Frustrating spins 1/2 on a 10-site fragment of the face-centred cubic lattice

All 10 sites have spin s = 1/2. H = Σ J Sᵢ·Sⱼ over 19 bonds:
J = 1 on 1–3, 1–5, 1–6, 2–4, 4–5, 4–6, 5–7, 5–10, 6–7, 6–10, 7–9, 8–10
J = x on 1–4, 2–5, 3–6, 5–6, 5–8, 6–9, 7–10
As x rises from 0, bound the first point x* at which the ground state's total spin changes.

Bounds are rounded outwards (lower ones down, upper ones up), and the intercepts and slopes of the states' lines are rounded up. Percentages come from the printed bounds.

Write H = A + xB. For x ≤ 0, Lieb–Mattis applies to the sublattices {1,4,7,10} and {2,3,5,6,8,9}, of spins 4×1/2 = 2 and 6×1/2 = 3, so S = 1. Let E be the lowest energy with S = 1, and F that of the other 5 sectors. Certified diagonalization (<0.1 s) gives, at x = 0:
S | multiplets | energy ≥ | slope ⟨B⟩ ≤
0 | 42 | −4.188 | 0.924
1 | 90 | −4.672 | 1.427
2 | 75 | −3.631 | 1.417
3 | 35 | −2.428 | 0.932
4 | 9 | −0.225 | 1.307
The one sector left out has energy ≥ 2.999.

Split B into solvable pieces, with S(…) summing spins:
  0.5 S₅·S(2,6,8) ≥ −0.5×(1/2)×(3/2 + 1) = −0.625; likewise S₆·S(3,5,9)
  0.5 S₅·S(2,8) ≥ −0.5×(1/2)×(1 + 1) = −0.5; likewise S₆·S(3,9)
  S₁·S₄ ≥ −(1/2)×(1/2 + 1) = −0.75; likewise S₇·S₁₀
Pairs in several pieces get their full J: 2×0.5 = 1 on 2–5, 5–6 (and pairs equivalent by symmetry). So B ≥ −2×0.625 − 2×0.5 − 2×0.75 = −3.75. By Weyl, F ≥ −4.188 − 3.75x while E's state at x = 0 gives E ≤ −4.671 + 1.427x, so x* ≥ 0.483/5.177 ≥ 0.0932.

E and F are concave, so they lie above their chords and below their states' lines ⟨A⟩ + x⟨B⟩. The spin holds while one of E's lines is under F's chords, and has changed once one of F's lines is under E's chords. A coarse scan first finds the spin changed at x = 0.5, so start there.
x = 0.5: E ≥ −4.015 with line −4.583 + 1.139x, and F ≥ −4.051 (S = 0) with line −3.662 − 0.774x.
  −4.583 + 1.139x minus F's chord is −0.395 at 0 and 0.0375 at 0.5, so x* ≥ 0.5×0.395/0.4325 ≥ 0.456.
  −3.662 − 0.774x minus E's chord is 1.01 at 0 and −0.034 at 0.5, so x* ≤ 0.5×1.01/1.044 ≤ 0.484.
x = 0.47: E ≥ −4.0496 with line −4.6003 + 1.172x, and F ≥ −4.0293 (S = 0) with line −3.737 − 0.6217x.
  [0, 0.47] is safe: at worst, at 0.47, −4.049 < −4.030.
  −4.6003 + 1.172x minus F's chord is −0.02016 at 0.47 and 0.0367 at 0.5, so x* ≥ 0.47 + 0.03×0.02016/0.05686 ≥ 0.4806.
  −3.737 − 0.6217x minus E's chord is 0.020401 at 0.47 and −0.03285 at 0.5, so x* ≤ 0.47 + 0.03×0.020401/0.053251 ≤ 0.4815.

So 0.4806 ≤ x* ≤ 0.4815. The width is 0.19% of the lower end, and Weyl's bound reached 19% of that end. To first order in x, S = 0 would cross at (−4.188 + 4.672)/(1.427 − 0.924) ≈ 0.962. Classical spins start to cant near 0.405. Further diagonalization finds a ground state with S = 0 at x = 0.483, 0.5, 1, 1.5, 2, 3, 5 and 10.